Choosing N-representability conditions beyond P, Q and G: 8 electrons in 7 orbitals of the molecule N=[SiH]N with its Si–N3 bond stretched to 2.25 Å

The molecule H₄N₂Si (SMILES N=[SiH]N, with its heavy atoms numbered from the left), with its Si–N3 bond stretched from 1.70 to 2.25 Å. Bond lengths in Å: N1–Si 1.61; N3–H7 1.00. We keep 8 electrons in 7 localized RHF/def2-SVP orbitals, and freeze the other 24. Filled in the mean field: 1 = σ(N3–H7), 2 = σ(Si–N3), 3 = sp(N3), 4 = π(N1–Si). Empty: 5 = π*(N1–Si), 6 = σ*(Si–N3), 7 = σ*(N3–H7).

H = Σ h_pq E_pq + ½ Σ (pq|rs)(E_pq E_rs − δ_qr E_ps), where E_pq = a_p†a_q + b_p†b_q, and a and b annihilate up and down electrons. Our bounds are for this finite model, defined by these rounded integrals, with h_pq = h_qp, (pq|rs) = (qp|rs) = (rs|pq) and all others zero. Repulsion integrals under 10 were replaced by their mean field. All energies are in millihartree.
h11 = −3721, h22 = −3451, h33 = −3345, h44 = −1967, h55 = −1852, h66 = −2397, h77 = −2649, h12 = −252, h13 = −69, h14 = 3, h16 = −19, h17 = −475, h23 = −103, h24 = 5, h26 = 498, h27 = −56, h34 = 6, h35 = 233, h36 = −5, h37 = −1, h45 = 28, h56 = 13, h57 = 5, h67 = 14
(11|11) = 760, (11|22) = 442, (11|33) = 528, (11|44) = 162, (11|55) = 194, (11|66) = 323, (11|77) = 676, (22|22) = 610, (22|33) = 499, (22|44) = 212, (22|55) = 265, (22|66) = 431, (22|77) = 424, (33|33) = 644, (33|44) = 170, (33|55) = 217, (33|66) = 356, (33|77) = 496, (44|44) = 490, (44|55) = 375, (44|66) = 279, (44|77) = 158, (55|55) = 366, (55|66) = 307, (55|77) = 187, (66|66) = 392, (66|77) = 310, (77|77) = 665
(12|12) = 24, (13|13) = 42, (16|16) = 14, (17|17) = 165, (23|23) = 49, (26|26) = 105, (27|27) = 22, (35|35) = 17, (36|36) = 15, (37|37) = 25, (45|45) = 103, (56|56) = 16, (67|67) = 12
(11|12) = 44, (11|16) = 21, (11|17) = 50, (11|23) = −12, (11|26) = −116, (11|27) = 35, (11|35) = −60, (11|36) = 12, (11|37) = 17, (11|45) = −15, (22|12) = 23, (22|13) = −10, (22|16) = −14, (22|17) = 107, (22|23) = 10, (22|26) = −108, (22|35) = −37, (22|36) = −10, (22|37) = −17, (22|45) = −32, (33|12) = 20, (33|13) = 29, (33|16) = 14, (33|17) = 127, (33|23) = 36, (33|26) = −129, (33|35) = −75, (33|45) = −22, (33|67) = 19, (44|16) = −10, (44|26) = 35, (44|34) = 12, (44|35) = 23, (44|45) = 110, (55|16) = −13, (55|17) = 20, (55|26) = 35, (55|35) = 19, (55|45) = 24, (66|16) = −12, (66|17) = 67, (66|26) = −25, (66|35) = −11, (66|45) = −19, (77|12) = 31, (77|16) = 20, (77|17) = 15, (77|26) = −113, (77|27) = 27, (77|35) = −56, (77|37) = 14, (77|45) = −13
(12|16) = −11, (12|17) = 14, (12|26) = −16, (12|27) = 19, (12|67) = −11, (13|23) = 18, (13|37) = 25, (16|67) = 10, (17|26) = −51, (17|35) = −22, (17|67) = 12, (23|36) = −19, (23|56) = 12, (26|35) = 31, (27|67) = −13, (34|45) = 11

How cheaply can we bound the energy E of the lowest singlet to within 0.7? The variational 2-RDM (two-electron reduced density matrix) lower bound, or bootstrap, is a semidefinite program. Its unknowns are the one- and two-body moments (expectation values), and it minimizes ⟨H⟩ under conditions that the true state meets. The moments that it finds, the minimizer, need not be those of any state. They can be taken real, and averaged over spin rotations. We start with the sum rules ⟨N⟩ = 8, ⟨E_pq N⟩ = 8⟨E_pq⟩ and ⟨S²⟩ = 0, and with ⟨O†O⟩ ≥ 0 for every O that removes two electrons (the P condition), adds two (Q) or moves one (G). At each step we try further conditions, going on to larger ones, up to a limit, if none gains much. We shortlist them by their results, and from that list keep the cheapest that meets the target, or else the cheapest that gains at least half as much as the best.

For orbital 1, say, α1 = a1†a1, β1 = b1†b1, α1′ = 1 − α1, n1 = E11, m1 = 2 − n1, S1 is its spin, and z1, s1 and d1 project on zero, single and double occupation. A configuration lists the number of electrons in each orbital. The upper bound comes from a truncated configuration-interaction (CI) trial state, here multireference CISD (up to two electrons moved from 2222000, 2220200 or 2022020), at −14694.35. Its main configurations, with their weights rounded down, are 2222000 94.3%, 2220200 2.9%, 2022020 0.73%, 0222002 0.68%, 2112110 0.31%, 2221100 0.28%. We build several such states with the help of full CI, which is affordable here, and pick one with a small error. Full CI also guides the search, by showing how much is left to gain. Numbers are computed in floating point unless they are called proved. Proved bounds are rounded outwards. Unproved energies and gains can be off by 1 in their last digit, as we round them so that they add up. Working uses the printed numbers, an expectation value given without working uses the unrounded moments, and a 0 may be a small number rounded.

Step 1. P, Q and G give −14698.22, which leaves a gap of 3.87. We show a few of the moments, rounded, in units of 10⁻⁴. We mostly pick ones that differ a lot from the trial state's, or that a test below depends on.
moment | meaning | trial state | minimizer
m1n7 | holes in σ(N3–H7) times electrons in σ*(N3–H7) | 316 | 352
m2m4 | holes in σ(Si–N3) times holes in π(N1–Si) | 15 | 285
m2n7 | holes in σ(Si–N3) times electrons in σ*(N3–H7) | 32 | 148
m4n6 | holes in π(N1–Si) times electrons in σ*(Si–N3) | 16 | 359
n6n7 | electrons in σ*(Si–N3) times electrons in σ*(N3–H7) | 27 | 231
E62² | a pair from σ(Si–N3) to σ*(Si–N3) | −1742 | −1950
E61n5 | an electron from σ(N3–H7) to σ*(Si–N3), times electrons in π*(N1–Si) | 14 | 209
Against the trial state, the minimizer changes the terms of H that move no electrons by +6.1. Among the others, it saves most on moving a pair from σ(Si–N3) to σ*(Si–N3) (−2.2), then two electrons from σ(Si–N3) and sp(N3) to π*(N1–Si) and σ*(Si–N3) (−1.4), then a pair from σ(N3–H7) to σ*(N3–H7) (−1.1).
With K = n5 + n6 + n7 electrons excited, ⟨K(K − 1)⟩/⟨K⟩ would be 1 for double excitations alone. It is 1.01 in the trial state and 1.97 in the minimizer, whose excitations come in larger bunches.

Erdahl's T1 condition is ⟨O†O + OO†⟩ ≥ 0 for any sum O of products of three annihilators. The three-body terms cancel. T2 is like T1, but for products of a creator followed by two annihilators. The negative eigenvalues of the whole T1 matrix, over spin orbitals, add up to −1329 in those units, with most weight on products of the orbitals 456 (19%), 127 (11%), 457 (8%) and 446 (6%). Those of T2 add up to −6499, led by 6†17 (4%), 5†46 (4%), 2†45 (3%) and 4†35 (3%).

To find the numbered tests, we scan thousands of simple inequalities at the minimizer, and pick a few that it breaks, favouring short ones with a large estimated gain. For contrast, we sometimes add one that it meets.

(1) Let F be the part of H on σ(N3–H7) and π(N1–Si), with the mean field of electrons outside (2 in orbital 2, 2 in orbital 3), which makes h11 = −1847, h44 = −1203 and h14 = 3.
Diagonalizing it for each number of electrons and spin that can occur there, and rounding down to eighths, shows that F is at least: (0, 0) 0, (1, ½) −1847.125, (2, 0) −2934.5, (2, 1) −2888, (3, ½) −3813.125, (4, 0) −4202.
With X = n1 + n4 − 4 and T = S1 + S4, it follows that F ≥ L = −4202 − 217 X + 208 X² − 229 T². This is a subsystem constraint.
As plain numbers, the minimizer has ⟨F⟩ = −4136.95, ⟨X⟩ = −0.0848, ⟨X²⟩ = 0.2053 and ⟨T²⟩ = 0.0058, so ⟨F − L⟩ = −4136.95 + 4202 + 217(−0.0848) − 208(0.2053) + 229(0.0058) ≈ 5.27, so it holds. The trial state gives 9.29.

(2) An odd number of electrons in σ(N3–H7), σ(Si–N3) and σ*(N3–H7) leaves a net spin. With Y = m1 + m2 − n7 − 1 and T = S1 − S2 + S7, Y + 2Tz is odd, so its square is at least 1, and averaging over rotations gives 3Y² + 4T² ≥ 3.
⟨Y²⟩ = ⟨1 − m1 − m2 + 3 n7 + 2 z1 + 2 z2 + 2 d7 + 2 m1m2 − 2 m1n7 − 2 m2n7⟩ = 10000 − 200 − 283 + 3(217) + 2(80) + 2(104) + 2(93) + 2(34) − 2(352) − 2(148) = 9790
⟨T²⟩ = ⟨¾ s1 + ¾ s2 + ¾ s7 − 2 S1·S2 + 2 S1·S7 − 2 S2·S7⟩ = ¾(40) + ¾(75) + ¾(30) − 2(−8) + 2(−21) − 2(10) ≈ 63
⟨3Y² + 4T² − 3⟩ = 3(9790) + 4(63) − 30000 = −378, which is impossible. The trial state gives 105. Mixing in 378/483 ≈ 78% of the trial state would repair it, so alone it can close at most that much of the gap.

(3) This tests the amplitude for moving a pair from σ*(Si–N3) to σ*(N3–H7) with the T2 operators u = a6†a1a7, v = b7†a1b6 and w = β5a7, writing (u,v) for ⟨u†v + vu†⟩.
(u,u) = ⟨α1α6′α7 + α1′α6α7′⟩ = ⟨½ n7 + ¼ m1n6 − ¼ m1n7 − ¼ n6n7 − ⅓ S1·S6 + ⅓ S1·S7 − ⅓ S6·S7⟩ = ½(217) + ¼(119) − ¼(352) − ¼(231) − ⅓(−3) + ⅓(−21) − ⅓(−7) ≈ −11.2, which is already impossible
(v,v) = ⟨α1β6β7′ + α1′β6′β7⟩ = ⟨½ n6 − ¼ m1n6 + ¼ m1n7 − ¼ n6n7 − ⅓ S1·S6 + ⅓ S1·S7 − ⅓ S6·S7⟩ = ½(318) − ¼(119) + ¼(352) − ¼(231) − ⅓(−3) + ⅓(−21) − ⅓(−7) ≈ 156
(w,w) = ⟨β5α7 + β5α7′⟩ = ⟨½ n5⟩ = ½(733) = 366.5
(u,v) = ⟨a7†b7†b6a6⟩ = ⟨½ E76²⟩ = ½(92) = 46
(u,w) = ⟨a6†a1β5⟩ = ⟨⅓ E61n5 + ⅙ E51E65⟩ = ⅓(209) + ⅙(−108) ≈ 52
(v,w) = 0
For O = 9u − 2v − w, (O,O) = 81(−11.2) + 4(156) + 366.5 − 36(46) − 18(52) + 4(0) ≈ −2509, which is impossible. The trial state gives 814. So alone it can close at most 2509/3323 ≈ 76% of the gap.

T2′ extends T2 by letting each of its two squares add its own single annihilators, on any of the same orbitals, to O. Braces limit O to some orbitals. Three sets in braces give the orbitals for each of O's three factors. Doublet or quartet limits O to that spin. We can ask that a few orbitals have a positive reduced density matrix, with only the electron numbers and spins that the other orbitals can complete. Its higher moments are new unknowns, shared with any other condition on those orbitals. Occupation probabilities are only the diagonal of a density matrix: each pattern of up and down electrons on the orbitals gets a nonnegative probability.
A condition's cost is its number of Lagrange multipliers: one for an equation or inequality, and r(r + 1)/2 for each spin block with r rows, which makes 3724 for P, Q and G. Its least eigenvalue is that of its matrix at the current minimizer, in the moments' units, with a row for each distinct product of operators. Its gain is the rise in the bound when we add it and solve again. A density matrix has a row for each allowed state. Higher moments are chosen to make the least eigenvalue as large as possible, even where kept conditions share them.
To search for good orbitals for a type of condition, we estimate the gains of many choices, solve with up to three of the most promising, and list the best. Other candidates may just take the orbitals of a numbered test. In all we solve with 17 conditions, and list 9.
condition | cost | least eigenvalue | gain
(2) alone | 1 | – | 0.26
(3) alone | 1 | – | 0.41
occupation probabilities of {4,5,6} | 36 | −1.2 | 0.43
quartet T2 on {6,7}†{1,6,7}{2,6,7} | 78 | −32 | 0.75
T2′ on {1,7} | 81 | −0.59 | 0.00
density matrix of {1,2,7} | 105 | −1.4 | 0.44
T1 on {4}{1,2,6}{3,4,5} | 141 | −45 | 1.36
T2 on {2,6,7}†{1,6}{1,6,7} | 345 | −32 | 0.77
T2 on {5,6,7}†{1,5}{6,7} | 378 | −34 | 0.76
We keep quartet T2 on {6,7}†{1,6,7}{2,6,7}, and the gap falls to 3.12.

Step 2.
moment | meaning | trial state | minimizer
m2m4 | holes in σ(Si–N3) times holes in π(N1–Si) | 15 | 240
m3n5 | holes in sp(N3) times electrons in π*(N1–Si) | 67 | 204
m3n7 | holes in sp(N3) times electrons in σ*(N3–H7) | 16 | 116
m4n6 | holes in π(N1–Si) times electrons in σ*(Si–N3) | 16 | 341
E62² | a pair from σ(Si–N3) to σ*(Si–N3) | −1742 | −1886
⟨K(K − 1)⟩/⟨K⟩ is 1.90, against 1.01 in the trial state.

The negative eigenvalues of T1 add up to −922, led by 456 (19%), 446 (9%), 137 (7%) and 246 (7%). Those of T2 add up to −4988, led by 5†46 (5%), 4†35 (4%), 4†45 (3%) and 5†45 (3%).

(4) X = m1 + m3 − n7, or 4 less the electrons in σ(N3–H7), sp(N3) and σ*(N3–H7), takes integer values, so X² ≥ X.
⟨X⟩ = ⟨m1 + m3 − n7⟩ = 197 + 137 − 219 = 115
⟨X²⟩ = ⟨m1 + m3 + n7 + 2 z1 + 2 z3 + 2 d7 + 2 m1m3 − 2 m1n7 − 2 m3n7⟩ = 197 + 137 + 219 + 2(78) + 2(29) + 2(93) + 2(34) − 2(349) − 2(116) = 91
⟨½X(X − 1)⟩ = ½(91) − ½(115) = −12, which is impossible. The trial state gives 9.3.

(5) This tests the amplitude for moving a pair from π(N1–Si) to π*(N1–Si) with the T2 operators u = b4†a3a5, v = b4†a3a4 and w = b5†a3a4.
(u,u) = ⟨α3β4′α5 + α3′β4α5′⟩ = ⟨½ m3 − ¼ m3m4 − ¼ m3n5 + ¼ m4n5 + ⅓ S3·S4 + ⅓ S3·S5 + ⅓ S4·S5⟩ = 283
(v,v) = ⟨α3α4β4′ + α3′α4′β4⟩ = ⟨½ m4 − z4 + ⅔ S3·S4⟩ = 19
(w,w) = ⟨α3α4β5′ + α3′α4′β5⟩ = ⟨1 − ½ m3 − ½ m4 − ½ n5 + ¼ m3m4 + ¼ m3n5 + ¼ m4n5 + ⅓ S3·S4 + ⅓ S3·S5 + ⅓ S4·S5⟩ = 9616
(u,v) = ⟨−a5†a4α3′ + a5†a4β4′⟩ = ⟨½ E54m4 − ⅙ E54m3 − ⅙ E53E34⟩ = 73
(u,w) = ⟨−a5†b5†b4a4⟩ = ⟨−½ E54²⟩ = 1708
(v,w) = ⟨−b5†b4 + b5†b4α3′ + b5†b4α4′⟩ = ⟨−½ E54 + ½ E54m4 + ⅓ E54m3 − ⅙ E53E34⟩ = 390
For O = 6u − v − w, (O,O) = 36(283) + 19 + 9616 − 12(73) − 12(1708) + 2(390) = −769, which is impossible. The trial state gives 224.

(6) An odd number of electrons in σ(N3–H7), sp(N3) and σ*(N3–H7) leaves a net spin. With Y = m1 + m3 − n7 − 1 and T = S1 + S3 + S7, Y + 2Tz is odd, so 3Y² + 4T² ≥ 3.
⟨Y²⟩ = ⟨1 − m1 − m3 + 3 n7 + 2 z1 + 2 z3 + 2 d7 + 2 m1m3 − 2 m1n7 − 2 m3n7⟩ = 10000 − 197 − 137 + 3(219) + 2(78) + 2(29) + 2(93) + 2(34) − 2(349) − 2(116) = 9861
⟨T²⟩ = ⟨¾ s1 + ¾ s3 + ¾ s7 + 2 S1·S3 + 2 S1·S7 + 2 S3·S7⟩ = ¾(40) + ¾(80) + ¾(34) + 2(−7) + 2(−22) + 2(−1) = 55.5
⟨3Y² + 4T² − 3⟩ = 3(9861) + 4(55.5) − 30000 = −195, which is impossible. The trial state gives 36.

We solve with 15 conditions, and list 10.
condition | cost | least eigenvalue | gain
(5) with any coefficients | 6 | −21 | 0.10
(4) for every choice of orbitals | 35 | – | 0.06
(6) for every choice of orbitals | 35 | – | 0.26
density matrix of {1,3,7} | 105 | −0.49 | 0.23
T1 on {4}{1,2,6}{3,4,5} | 141 | −34 | 0.86
doublet T1 on {4}{3,6}{1,2,3,4,5} | 153 | −34 | 0.41
quartet T2 on {3,4,5,6} | 300 | −24 | 0.24
density matrices of {2,4,5}, {3,4,5} and {4,5,6} | 315 | −5.8 | 0.95
T1 on {2,4}{3,5,6}{2,3,5,6} | 423 | −25 | 0.88
quartet T2 on {3,4,5}†{2,4,5,6}{3,4,5,6} | 465 | −40 | 0.50
We keep T1 on {4}{1,2,6}{3,4,5}, and the gap falls to 2.26.

Step 3.
moment | meaning | trial state | minimizer
m1n7 | holes in σ(N3–H7) times electrons in σ*(N3–H7) | 316 | 350
m3n7 | holes in sp(N3) times electrons in σ*(N3–H7) | 16 | 88
m4n6 | holes in π(N1–Si) times electrons in σ*(Si–N3) | 16 | 177
n5n7 | electrons in π*(N1–Si) times electrons in σ*(N3–H7) | 18 | 193
E62² | a pair from σ(Si–N3) to σ*(Si–N3) | −1742 | −1851
⟨K(K − 1)⟩/⟨K⟩ is 1.60, against 1.01 in the trial state.

The negative eigenvalues of T1 add up to −533, led by 137 (7%), 147 (6%), 456 (6%) and 267 (6%). Those of T2 add up to −3032, led by 5†17 (3%), 4†35 (3%), 5†45 (3%) and 4†45 (2%).

(7) An odd number of electrons in σ(N3–H7), sp(N3) and σ*(N3–H7) leaves a net spin. With Y = m1 + m3 − n7 − 1 and T = S1 − S3 + S7, Y + 2Tz is odd, so 3Y² + 4T² ≥ 3.
⟨Y²⟩ = ⟨1 − m1 − m3 + 3 n7 + 2 z1 + 2 z3 + 2 d7 + 2 m1m3 − 2 m1n7 − 2 m3n7⟩ = 10000 − 196 − 115 + 3(204) + 2(78) + 2(21) + 2(86) + 2(50) − 2(350) − 2(88) = 9895
⟨T²⟩ = ⟨¾ s1 + ¾ s3 + ¾ s7 − 2 S1·S3 + 2 S1·S7 − 2 S3·S7⟩ = ¾(40) + ¾(74) + ¾(32) − 2(2) + 2(−22) − 2(5) = 51.5
⟨3Y² + 4T² − 3⟩ = 3(9895) + 4(51.5) − 30000 = −109, which is impossible. The trial state gives 44.

We solve with 17 conditions, and list 8.
condition | cost | least eigenvalue | gain
T2′ on {1,2} | 81 | 13 | 0.00
T2 on {2,5,7}†{7}{1,6} | 99 | −12 | 0.06
(7) for every choice of orbitals | 105 | – | 0.05
density matrix of {1,3,7} | 105 | −0.67 | 0.12
quartet T2 on {1,2,3,5,7}†{1,7}{2,7} | 120 | −9.4 | 0.05
density matrices of {2,4,5}, {3,4,5} and {4,5,6} | 315 | −1.8 | 0.33
T1 on {1,7}{1,2,3,6}{1,3,6,7} | 510 | −12 | 0.39
doublet T1 on {1,7}{1,2,3,6}{2,3,6,7} | 528 | −12 | 0.45
We keep the density matrices of {2,4,5}, {3,4,5} and {4,5,6}, and the gap falls to 1.93.

Step 4.
moment | meaning | trial state | minimizer
m1n5 | holes in σ(N3–H7) times electrons in π*(N1–Si) | 18 | 152
m1n7 | holes in σ(N3–H7) times electrons in σ*(N3–H7) | 316 | 348
n5n7 | electrons in π*(N1–Si) times electrons in σ*(N3–H7) | 18 | 180
E71² | a pair from σ(N3–H7) to σ*(N3–H7) | −1668 | −1722
E62E53 | electrons from σ(Si–N3) to σ*(Si–N3) and from sp(N3) to π*(N1–Si) | −1092 | −1220
Against the trial state, the minimizer changes the terms of H that move no electrons by +4.82. Among the others, it saves most on moving a pair from σ(N3–H7) to σ*(N3–H7) (−0.89), then two electrons from σ(Si–N3) and sp(N3) to π*(N1–Si) and σ*(Si–N3) (−0.79), then a pair from σ(Si–N3) to σ*(Si–N3) (−0.61).
⟨K(K − 1)⟩/⟨K⟩ is 1.38, against 1.01 in the trial state.

The negative eigenvalues of T1 add up to −543, led by 256 (8%), 267 (8%), 167 (7%) and 245 (6%). Those of T2 add up to −2409, led by 5†17 (3%), 7†17 (2%), 7†45 (2%) and 6†45 (2%).

(8) This tests the amplitude for moving an electron from σ(N3–H7) to σ*(Si–N3) with the T2 operators u = b5†a1a7 and v = b5†a6a7.
(u,u) = ⟨α1β5′α7 + α1′β5α7′⟩ = ⟨½ n7 + ¼ m1n5 − ¼ m1n7 − ¼ n5n7 + ⅓ S1·S5 + ⅓ S1·S7 + ⅓ S5·S7⟩ = ½(200) + ¼(152) − ¼(348) − ¼(180) + ⅓(0) + ⅓(−22) + ⅓(−4) ≈ −2.7, which is already impossible
(v,v) = ⟨β5′α6α7 + β5α6′α7′⟩ = ⟨½ n5 − ¼ n5n6 − ¼ n5n7 + ¼ n6n7 + ⅓ S5·S6 + ⅓ S5·S7 + ⅓ S6·S7⟩ = ½(733) − ¼(86) − ¼(180) + ¼(70) + ⅓(−4) + ⅓(−4) + ⅓(−1) = 314.5
(u,v) = ⟨−a6†a1β5 + a6†a1α7⟩ = ⟨−⅓ E61n5 + ⅙ E61n7 − ⅙ E51E65 − ⅙ E71E67⟩ = −⅓(126) + ⅙(1) − ⅙(−59) − ⅙(−6) = −31
For O = 12u + v, (O,O) = 144(−2.7) + 314.5 + 24(−31) ≈ −818, which is impossible. The trial state gives 830.

We solve with 16 conditions, and list 9.
condition | cost | least eigenvalue | gain
(8) with any coefficients | 3 | −5.5 | 0.01
T2 on {5}†{7}{1,6} | 13 | −5.5 | 0.01
occupation probabilities of {1,3,7} | 36 | −0.10 | 0.01
T2′ on {1,7} | 81 | −0.01 | 0.00
density matrices of {1,2,7}, {1,3,7} and {1,5,7} | 315 | −0.69 | 0.18
T2 on {2,3,6,7}†{7}{1,2,6} | 378 | −4.8 | 0.06
T1 on {1,7}{2,3,7}{1,2,3,6} | 480 | −8.9 | 0.40
doublet T1 on {1,2,3}{1,6,7}{2,3,7} | 528 | −9.0 | 0.41
doublet T1 on {1,7}{1,2,3,6}{2,3,6,7} | 528 | −9.5 | 0.42
We keep T1 on {1,7}{2,3,7}{1,2,3,6}, and the gap falls to 1.53.

Step 5.
moment | meaning | trial state | minimizer
m1m4 | holes in σ(N3–H7) times holes in π(N1–Si) | 11 | 196
m4n7 | holes in π(N1–Si) times electrons in σ*(N3–H7) | 11 | 215
n5n7 | electrons in π*(N1–Si) times electrons in σ*(N3–H7) | 18 | 223
E62² | a pair from σ(Si–N3) to σ*(Si–N3) | −1742 | −1799
E71² | a pair from σ(N3–H7) to σ*(N3–H7) | −1668 | −1714
⟨K(K − 1)⟩/⟨K⟩ is 1.45, against 1.01 in the trial state.

The negative eigenvalues of T1 add up to −386, led by 155 (8%), 447 (7%), 256 (6%) and 457 (6%). Those of T2 add up to −2147, led by 5†47 (6%), 4†15 (5%), 5†45 (3%) and 4†45 (3%).

We solve with 39 conditions, and list 12. From a long list like this one we also drop some at random, but never the best of all.
condition | cost | least eigenvalue | gain
density matrices of {1,4,5}, {1,5,7}, {1,6,7} and {4,5,7} | 420 | −3.4 | 0.05
quartet T2 on {4,5}†{1,4,5,6,7}{2,4,5,6,7} | 465 | −12 | 0.02
doublet T1 on {1,7}{1,2,3,6}{2,3,6,7} | 528 | −2.2 | 0.03
T1 on {1,2,3,6,7} | 875 | −6.0 | 0.10
density matrix of {3,4,5,7} | 902 | −1.2 | 0.07
quartet T2 on {3,4,5}†{2,4,5,6,7}{3,4,5,6,7} | 1035 | −14 | 0.09
quartet T2 on {1,2,3,4,5,6,7}†{1,4,5,7}{3,4,5,7} | 2485 | −23 | 0.08
doublet T1 on {6,7}{1,2,3,4,5,6}{1,2,3,4,5,7} | 2628 | −17 | 0.11
T1 on {1,2,3,5,6,7} | 2695 | −9.9 | 0.22
T2′ on {1,2,6,7} | 2928 | −6.0 | 0.07
quartet T2 on {3,4,5,6,7}†{1,3,4,5,6,7}{2,3,4,5,6,7} | 5565 | −23 | 0.27
all of T1 | 6958 | −23 | 0.40
The last addition has cut the gain of doublet T1 on {1,7}{1,2,3,6}{2,3,6,7} from 0.42 to 0.03. We keep T1 on {1,2,3,5,6,7}, and the gap falls to 1.31.

Step 6.
moment | meaning | trial state | minimizer
m1m4 | holes in σ(N3–H7) times holes in π(N1–Si) | 11 | 210
m4n7 | holes in π(N1–Si) times electrons in σ*(N3–H7) | 11 | 224
n5n7 | electrons in π*(N1–Si) times electrons in σ*(N3–H7) | 18 | 229
E62² | a pair from σ(Si–N3) to σ*(Si–N3) | −1742 | −1795
E71² | a pair from σ(N3–H7) to σ*(N3–H7) | −1668 | −1708
⟨K(K − 1)⟩/⟨K⟩ is 1.44, against 1.01 in the trial state.

The negative eigenvalues of T1 add up to −319, led by 155 (12%), 447 (11%), 245 (8%) and 345 (7%). Those of T2 add up to −1768, led by 5†47 (9%), 4†15 (8%), 4†45 (4%) and 5†45 (4%).

(9) This tests the amplitude for moving a pair from π(N1–Si) to π*(N1–Si) with the T2 operators u = b5†a4b7, v = b3†b1a4, w = b4†a4b7 and x = b4†a5b7.
(u,u) = ⟨α4β5′β7 + α4′β5β7′⟩ = ⟨½ n7 + ¼ m4n5 − ¼ m4n7 − ¼ n5n7 + ⅓ S4·S5 − ⅓ S4·S7 − ⅓ S5·S7⟩ = 293
(v,v) = ⟨β1β3′α4 + β1′β3α4′⟩ = ⟨½ m3 − ¼ m1m3 + ¼ m1m4 − ¼ m3m4 − ⅓ S1·S3 − ⅓ S1·S4 + ⅓ S3·S4⟩ = 90
(w,w) = ⟨α4β4′β7 + α4′β4β7′⟩ = ⟨½ m4 − z4 − ⅔ S4·S7⟩ = 22
(x,x) = ⟨β4′α5β7 + β4α5′β7′⟩ = ⟨1 − ½ m4 − ½ n5 − ½ n7 + ¼ m4n5 + ¼ m4n7 + ¼ n5n7 + ⅓ S4·S5 − ⅓ S4·S7 − ⅓ S5·S7⟩ = 9634
(u,v) = ⟨−b3†b7†b5b1⟩ = ⟨−⅙ E31E75 + ⅙ E71E35⟩ = −31
(u,w) = ⟨b5†b4α4′ − b5†b4β7⟩ = ⟨½ E54m4 − ⅙ E54n7 + ⅙ E74E57⟩ = 81
(u,x) = ⟨−a5†b5†b4a4⟩ = ⟨−½ E54²⟩ = 1706
(v,w) = ⟨−b3†b7†b4b1⟩ = ⟨−⅙ E31E74 + ⅙ E71E34⟩ = 0
(v,x) = 0
(w,x) = ⟨−a5†a4 + a5†a4β4′ + a5†a4β7⟩ = ⟨−½ E54 + ½ E54m4 + ⅓ E54n7 + ⅙ E74E57⟩ = 409
For O = 6u + 2v − 2w − x, (O,O) = 36(293) + 4(90) + 4(22) + 9634 + 24(−31) − 24(81) − 12(1706) − 8(0) − 4(0) + 4(409) = −894, which is impossible. The trial state gives 2519. So alone it can close at most 894/3413 ≈ 26% of the gap.

We solve with 8 conditions, and list 7.
condition | cost | least eigenvalue | gain
(9) alone | 1 | – | 0.01
density matrices of {3,4,5,7} and {4,5,6,7} | 1804 | −1.4 | 0.08
doublet T1 on {1,5,7}{4,5,6}{2,3,4,5,7} | 2080 | −23 | 0.02
T2 on {1,3,4,5,7}†{4,5}{1,3,4,5} | 2155 | −51 | 0.04
all of T1 | 6958 | −25 | 0.18
T2 on {2,3,4,5,6,7}†{3,4,5,7}{1,4,5,6,7} | 20961 | −52 | 0.17
T2 on {2,3,4,5,6,7}†{2,3,4,5,7}{1,2,4,5,6,7} | 42240 | −55 | 0.41
We keep T2 on {2,3,4,5,6,7}†{2,3,4,5,7}{1,2,4,5,6,7}, and the gap falls to 0.90.

We stop here, as the conditions have grown too costly.

These six additions cost 45949, and fall short of the target. Leaving out each addition in turn would lose 0.00, 0.03, 0.00, 0.00, 0.09 and 0.41. For comparison, P, Q and G would leave 1.30 with all of T1 at a cost of 6958, or 0.48 with all of T2′ at a cost of 74781.

For the conditions that we kept, the Lagrange multipliers write H as a constant plus terms with nonnegative expectation values (a sum-of-squares certificate, too long to print). Rounding them and the trial state, checking in exact arithmetic and rounding the result outwards proves −14695.25 ≤ E ≤ −14694.34.
Evaluating the certificate in the trial state shows where the remaining gap is, rounded so as to add up: 0.03 in P, 0.11 in Q, 0.41 in G, 0.02 in T1 on {4}{1,2,6}{3,4,5}, 0.01 in the density matrices of {2,4,5}, {3,4,5} and {4,5,6}, 0.06 in T1 on {1,2,3,5,6,7} and 0.26 in T2 on {2,3,4,5,6,7}†{2,3,4,5,7}{1,2,4,5,6,7}. The other conditions have under 0.01 each. Full CI gives −14694.75, so 0.40 of the gap is the trial state's own error.